The size of the ground state of a Coulomb potential with a Gaussian core, from energies alone

In the continuum in three dimensions, H = −½∇² + V(r) in atomic units, with V(r) = −1/r + 2e^(−0.25r²). Without its wavefunction, bound the ground state's kinetic energy ⟨T⟩, ⟨r²⟩, ⟨1/r⟩, the probability P of r < 6, and the polarizability α, defined by the second-order shift −½αF² under a potential Fz. Each gap is relative to the middle of its interval.

Bounds are rounded outwards (lower ones down, upper ones up), and the least transition energy Δ is rounded down. Gaps and other percentages come from the printed numbers.

Validated node counts give −0.11887448 < E < −0.11887447 for the ground state, and put the lowest p level above −0.08884702. So every dipole transition costs at least Δ = 0.0300274. The Thomas–Reiche–Kuhn sum Σ(Eₙ − E)|⟨n|z|0⟩|² = 0.5 then gives ⟨r²⟩ ≤ 1.5/Δ ≤ 49.955 and ⟨T⟩ ≥ 3Δ/4 ≥ 0.022520 (Bertlmann–Martin).

For any f, the ground-state energy E(δ) of H + δf is concave in δ, with slope ⟨f⟩ at 0. So ⟨f⟩ lies between (E(δ) − E)/δ and (E − E(−δ))/δ, which need only lower bounds on E(±δ) and the upper bound on E. A numerical wavefunction was used to choose the size of δ, but any δ gives valid bounds.

For f = T, which changes the mass:
δ | E(δ) above | lower | E(−δ) above | upper | gap
0.1 | −0.115823 | 0.0305 | −0.122192 | 0.0332 | 8.5%
0.02 | −0.11824441 | 0.03150 | −0.11951511 | 0.03204 | 1.7%
0.004 | −0.11874763 | 0.03171 | −0.11900175 | 0.03182 | 0.35%

For f = r², H − δf is unbounded below, which gives no upper bound:
δ | E(δ) above | lower
0.0001 | −0.114266 | 46.0
0.00002 | −0.11792788 | 47.32
0.000004 | −0.11868403 | 47.610

For f = 1/r:
δ | E(δ) above | lower | E(−δ) above | upper | gap
0.02 | −0.1153687 | 0.1752 | −0.1224143 | 0.1770 | 1.0%
0.004 | −0.11817058 | 0.17597 | −0.11957972 | 0.17632 | 0.20%
0.0008 | −0.11873359 | 0.176100 | −0.11901542 | 0.176188 | 0.050%

For P, f is 1 inside r = 6 and 0 outside:
δ | E(δ) above | lower | E(−δ) above | upper | gap
0.01 | −0.114383 | 0.449 | −0.123714 | 0.484 | 7.5%
0.002 | −0.11794812 | 0.4631 | −0.11981473 | 0.4702 | 1.5%
0.0004 | −0.11868809 | 0.4659 | −0.11906142 | 0.4674 | 0.32%

From ⟨T⟩ ≤ 0.03182, Heisenberg's inequality gives ⟨r²⟩ ≥ 1.125/⟨T⟩ ≥ 35.355, and its Coulomb version gives ⟨1/r⟩ ≤ √(⟨T⟩/0.5) ≤ 0.25227. The first is exact for a Gaussian and the second for an exponential. At the uncertified true values, ⟨T⟩ ≈ 0.031765, ⟨r²⟩ ≈ 47.683 and ⟨1/r⟩ ≈ 0.17614, these two inequalities miss by 26% and 43%, while the sum rule misses ⟨r²⟩ by 4.8% and ⟨T⟩ by 29%.

Altogether 47.61 ≤ ⟨r²⟩ ≤ 49.955. Since α = 2Σ|⟨n|z|0⟩|²/(Eₙ − E), Cauchy–Schwarz with the sum rule gives α ≥ ⟨r²⟩²/2.25 ≥ 1007 (Kirkwood), and replacing each denominator by Δ gives α ≤ 2⟨r²⟩/(3Δ) ≤ 1110.

The same steps for other parameters, each with its own small δ:
- V = −1/r + 0.5e^(−0.25r²) has Δ = 0.14543 and 0.1090 ≤ ⟨T⟩ ≤ 0.2197, so 5.120 ≤ ⟨r²⟩ ≤ 10.32, which miss the uncertified 8.1559 by 37% and 27%. Concavity gives ⟨r²⟩ ≥ 8.038, so 28.7 ≤ α ≤ 47.4.
- V = −1/r + 0.5e^(−r²) has Δ = 0.26218 and 0.1966 ≤ ⟨T⟩ ≤ 0.3209, so 3.505 ≤ ⟨r²⟩ ≤ 5.722, which miss the uncertified 4.6097 by 24% and 24%. Concavity gives ⟨r²⟩ ≥ 4.571, so 9.28 ≤ α ≤ 14.6.
- V = −1/r + 2e^(−r²) has Δ = 0.11831 and 0.08873 ≤ ⟨T⟩ ≤ 0.09794, so 11.48 ≤ ⟨r²⟩ ≤ 12.68, which miss the uncertified 12.126 by 5.3% and 4.6%. Concavity gives ⟨r²⟩ ≥ 12.09, so 64.9 ≤ α ≤ 71.5.
- V = −1/r + 10e^(−0.25r²) has Δ = 0.017452 and 0.01308 ≤ ⟨T⟩ ≤ 0.0272, so 41.36 ≤ ⟨r²⟩ ≤ 85.96, which miss the uncertified 77.391 by 47% and 11%. Concavity gives ⟨r²⟩ ≥ 77.28, so 2654 ≤ α ≤ 3284.
- V = −1/r + 10e^(−r²) has Δ = 0.0563 and 0.04222 ≤ ⟨T⟩ ≤ 0.06118, so 18.38 ≤ ⟨r²⟩ ≤ 26.65, which miss the uncertified 25.739 by 29% and 3.5%. Concavity gives ⟨r²⟩ ≥ 25.70, so 293 ≤ α ≤ 316.